The one-dimensional soft-Coulomb model of [Be–H–H]²⁺

Four electrons on a continuous line repel by w(r) = 1/√(r² + 0.5625), in atomic units. Fixed nuclei of charges 4, 1 and 1 at x = −3.5, −0.5 and 3.5 attract each with v(x) = −4/√((x + 3.5)² + 0.5625) − 1/√((x + 0.5)² + 0.5625) − 1/√((x − 3.5)² + 0.5625). E is the lowest singlet, and E′ the lowest triplet. Nuclear repulsion is not included.

Bounds, including those on v and orbital energies, are rounded outwards (lower ones down, upper ones up). Gaps come from the printed numbers.

Cutting the line at ±12 with Neumann conditions can only lower E, and v ≥ −0.620 outside. With one, two, three or four electrons out there, their repulsion dropped and the rest bounded as below, the energy is at least −10.027 − 0.620 = −10.647, −8.227 − 2 × 0.620 = −9.467, −4.632 − 3 × 0.620 = −6.492 or −4 × 0.620 = −2.480. So a lower bound for |x| < 12 holds on the whole line, up to −10.647.

At the nuclei, v(−3.5) = −16/3 − 1/√9.5625 − 1/√49.5625 = −5.799, v(−0.5) = −4/√9.5625 − 4/3 − 1/√16.5625 = −2.873 and v(3.5) = −4/√49.5625 − 1/√16.5625 − 4/3 = −2.147. Inside the cuts, orbitals 1 to 6 have energies of at least −4.632, −2.987, −2.396, −1.866, −1.693, −1.373. Dropping w gives E ≥ −2 × 4.632 − 2 × 2.987 = −15.238.

A preliminary trial state gives E ≤ −11.21. Bazley's inequality w ≥ P[P(w + c)⁻¹P]⁻¹P − c holds for any projection P and shift c > 0. If P keeps the orbital products with energy under the cutoff −11.21 + 6c, all others stay at or above −11.21, and a finite matrix gives the bound. Projected singly, the pairs in the orbitals (1,1,2,2), even or odd under exchange, would trade means for harmonic means:
pair | number | ⟨w⟩ | 1/⟨1/(w + 0.1)⟩ − 0.1
(1,1) even | 1 | 1.054 | 0.990
(1,2) odd | 3 | 0.775 − 0.108 ≈ 0.667 | 0.600
(1,2) even | 1 | 0.775 + 0.108 ≈ 0.883 | 0.763
(2,2) even | 1 | 0.749 | 0.601
First order is about −15.238 + 1.054 + 3 × 0.667 + 0.883 + 0.749 ≈ −10.551. The cutoff −10.61 keeps 119 singlets and gives −11.263. The best trial state's main configurations in the first eight orbitals have these uncertified weights.
orbitals | energy | in that matrix's lowest state | in the best trial state
(1,1,2,5) | −2 × 4.632 − 2.987 − 1.693 = −13.944 | 0.2895 | 0.2704
(1,1,2,4) | −2 × 4.632 − 2.987 − 1.866 = −14.117 | 0.2420 | 0.2425
(1,1,2,3) | −2 × 4.632 − 2.987 − 2.396 = −14.647 | 0.1571 | 0.1659
(1,1,2,2) | −2 × 4.632 − 2 × 2.987 = −15.238 | 0.0984 | 0.1042
(1,1,3,5) | −2 × 4.632 − 2.396 − 1.693 = −13.353 | 0.0997 | 0.0972
(1,1,3,4) | −2 × 4.632 − 2.396 − 1.866 = −13.526 | 0.0537 | 0.0559
(1,1,3,6) | −2 × 4.632 − 2.396 − 1.373 = −13.033 | 0.0118 | 0.0118
all others | – | 0.0478 | 0.0521

Rayleigh–Ritz with walls at ±12 gives upper bounds, and gaps are relative to w's effect, 4.01.
c | cutoff | Neumann states | lower | upper | gap | time
0.1 | −10.61 | 119 | −11.263 | −11.218 | 1.1% | 0.12 s
0.3 | −9.41 | 286 | −11.242 | −11.222 | 0.50% | 0.21 s
0.7 | −7.01 | 1270 | −11.2299 | −11.2242 | 0.14% | 1.2 s
So −11.2299 ≤ E ≤ −11.2242. Removing electrons in turn (the least spin is lowest, by Lieb–Mattis) leaves [Be–H–H]³⁺ in [−10.0255, −10.0236], costing 1.1987 to 1.2063, then [Be–H–H]⁴⁺ in [−8.22693, −8.22689], costing 1.79667 to 1.79861, then [Be–H–H]⁵⁺ in [−4.63122, −4.63121], costing 3.59567 to 3.59572.

The same method encloses the other state.
state | bound without w (inside the cuts) | main orbitals and weight | lower | upper | minus E
lowest triplet | −14.647 | (1,1,2,5), 49% | −11.210 | −11.199 | [0.0142, 0.0309]

Moving the three nuclei gives:
spacings | nuclear repulsion | that plus E | E′ − E (≥ 0 by Lieb–Mattis)
2, 3 | 4w(2) + w(3) + 4w(5) = 2.9872 | [−9.151, −9.140] | [0.097, 0.119]
2.5, 3.5 | 4w(2.5) + w(3.5) + 4w(6) = 2.4734 | [−9.1539, −9.1438] | [0.0362, 0.0673]
3, 4 | 4w(3) + w(4) + 4w(7) = 2.10742 | [−9.1225, −9.1167] | [0.0142, 0.0309]
3.5, 4.5 | 4w(3.5) + w(4.5) + 4w(8) = 1.8345 | [−9.104, −9.082] | [0, 0.031]
4.5, 5.5 | 4w(4.5) + w(5.5) + 4w(10) = 1.4558 | [−9.051, −9.030] | [0, 0.024]